An acceptor in a cubic valence band without spin–orbit coupling

The Luttinger parameters are γ₁ = 1, γ₂ = 0.3 and γ₃ = 0.4. With spin-1 matrices J, in effective atomic units, H = 1.1p² − 0.9Σ_a p_a²J_a² − 1.2Σ_(a<b) p_ap_b(J_aJ_b + J_bJ_a) − 1/r. Enclose E, the lowest level with F_z = L_z + J_z ≡ 1 mod 4 and even parity, in the 3D continuum.

Bounds, including intermediate ones, are rounded outwards (lower ones down, upper ones up); even an exact value may get a small safety margin. Gaps and percentages come from the printed numbers.

The bands' inverse masses are 0.4 and 2.2 along [001], and 0.2 and 2.6 along [111]. The kinetic energy is ½p·Gp for a 9×9 matrix G, whose symmetric choice has eigenvalues −0.8 (×3), 1 (×2), 1.6 (×3) and 4.6. The momenta commute, so 0.9iε_abc J_c can be added to G_ab for free, which makes them 0.1 (×5), 0.7 (×3) and 6.4.

The kinetic energy is at least 0.0495p², and the sector's lowest Coulomb level has n = 1, so E ≥ −1/(2·0.099·1²) ≥ −5.051. From above, the trial function e^(−λr) with nℓ, m, spin = 1s, 0, 1 has ⟨H⟩ = 0.5λ² − λ, and λ = 1 gives E ≤ −0.5.

To prove E ≥ ε, show that H − ε has no negative eigenvalue. For a share t of the kinetic energy, write H − ε = [t(p² + λ²)/2 − 1/r] + W. The bracket is diagonal in the Sturmians, which are Coulomb functions with the common exponent λ and ⟨1/r⟩ = 1. Its entries are tλn − 1, with n = radial nodes + ℓ + 1, so only the first few are negative. W is a sum of squares ‖Xψ‖². Projecting each Xψ on a few Sturmians can only lower it, and leaves a finite matrix (Bazley–Fox).

Take t = 0.09, λ = 7.3 and ε = −2.399, so that W = ½p·(G − 0.09)p + 0.00095. Drop the last term, which is positive. Let c₁ to c₇ be ψ's coefficients on (nℓ, m, spin) = (1s, 0, 1), (2s, 0, 1), (3s, 0, 1), (3d, 2, −1), (3d, 1, 0), (3d, 0, 1), (3d, −2, −1). The bracket is nonnegative on all others, and on these it gives
  −0.343c₁² + 0.314c₂² + 0.971c₃² + 0.971c₄² + 0.971c₅² + 0.971c₆² + 0.971c₇².
Projected on n ≤ 2, the term in p·(G − t)p adds
  2.491(c₁ − (√3/3)c₃ + (20/13)c₄ − (80√2/91)c₅ + (20√6/91)c₆ − (20/91)c₇)²
  + 1.805(c₄ − 0.3629c₅ + 0.5905c₆ + 0.4666c₇)²
  + 0.3282(c₅ + 1.443c₆ − 1.143c₇)²
  + 0.1914(c₆ − 0.5662c₇)²
  + 0.1283(c₇)².
The sum has the diagonal 2.15, 0.314, 1.80, 8.67, 5.39, 3.20, 2.10. Eliminating c₇ down to c₁ gives the pivots 2.10, 3.10, 4.58, 2.32, 1.11, 0.314, 0.015. With no negative pivots, E ≥ −2.399.

Now every square is projected on n ≤ N + 1 and ℓ ≤ max ℓ + 1. The upper bound is Rayleigh–Ritz's on n ≤ N, with its own λ, and both are checked in interval arithmetic.
N | max ℓ | functions | λ | t | lower | upper | gap/binding | seconds, given λ
1 | 0 | 1 | 7 | 0.093 | −2.34 | −0.50 | 1.3 | 0.08
2 | 1 | 2 | 6.5 | 0.098 | −2.25 | −0.50 | 1.3 | 0.08
3 | 2 | 7 | 6.5 | 0.078 | −1.65 | −1.17 | 0.35 | 0.08
5 | 4 | 24 | 6.5 | 0.068 | −1.459 | −1.299 | 0.12 | 0.09
7 | 5 | 48 | 5 | 0.098 | −1.417 | −1.318 | 0.072 | 0.1
10 | 6 | 124 | 6 | 0.076 | −1.384 | −1.357 | 0.020 | 0.1
14 | 7 | 212 | 6 | 0.076 | −1.378 | −1.360 | 0.013 | 0.3
20 | 8 | 500 | 8 | 0.042 | −1.3714 | −1.3667 | 0.0034 | 1
24 | 9 | 640 | 6 | 0.076 | −1.3710 | −1.3668 | 0.0031 | 2
The binding energy obeys 1.3668 ≤ −E ≤ 1.3710, and relative gaps use its lower end. The earlier lower bounds fall short of the best upper one by 270% (G's least eigenvalue) and 76% (the worked projection).

Keeping only the lowest angular momenta, at N = 14 and the same λ, with t searched afresh:
max ℓ | its weight in ψ at N = 24 (uncertified) | lower | upper
0 | 0.7370 | −2.19 | −0.49
2 | 0.2287 | −1.50 | −1.22
4 | 0.0280 | −1.398 | −1.325

The best Ritz function's moments (uncertified), with the first trial's in brackets, are ⟨1/r⟩ ≈ 2.73 (1.00), ⟨r⟩ ≈ 0.622 (1.50), ⟨p²⟩ ≈ 12.4 (1.00), ⟨J_z⟩ ≈ 0.621 (1.00) and ⟨J_z²⟩ ≈ 0.890 (1.00).

Other levels, bounded the same way:
sector | level | lower | upper | level − E ≥ | ≤
F_z ≡ 0 mod 4, even | 1 | −1.3715 | −1.3666 | −0.0047 | 0.0044
F_z ≡ 1 mod 4, odd | 1 | −0.5380 | −0.5371 | 0.8288 | 0.8339
F_z ≡ 0 mod 4, odd | 1 | −0.5393 | −0.5338 | 0.8275 | 0.8372

Varying a factor on γ₂ and γ₃:
factor | binding at least | at most
0.3 | 0.5384 | 0.5386
0.6 | 0.6669 | 0.6672
0.9 | 1.0365 | 1.0373
1 | 1.3668 | 1.3710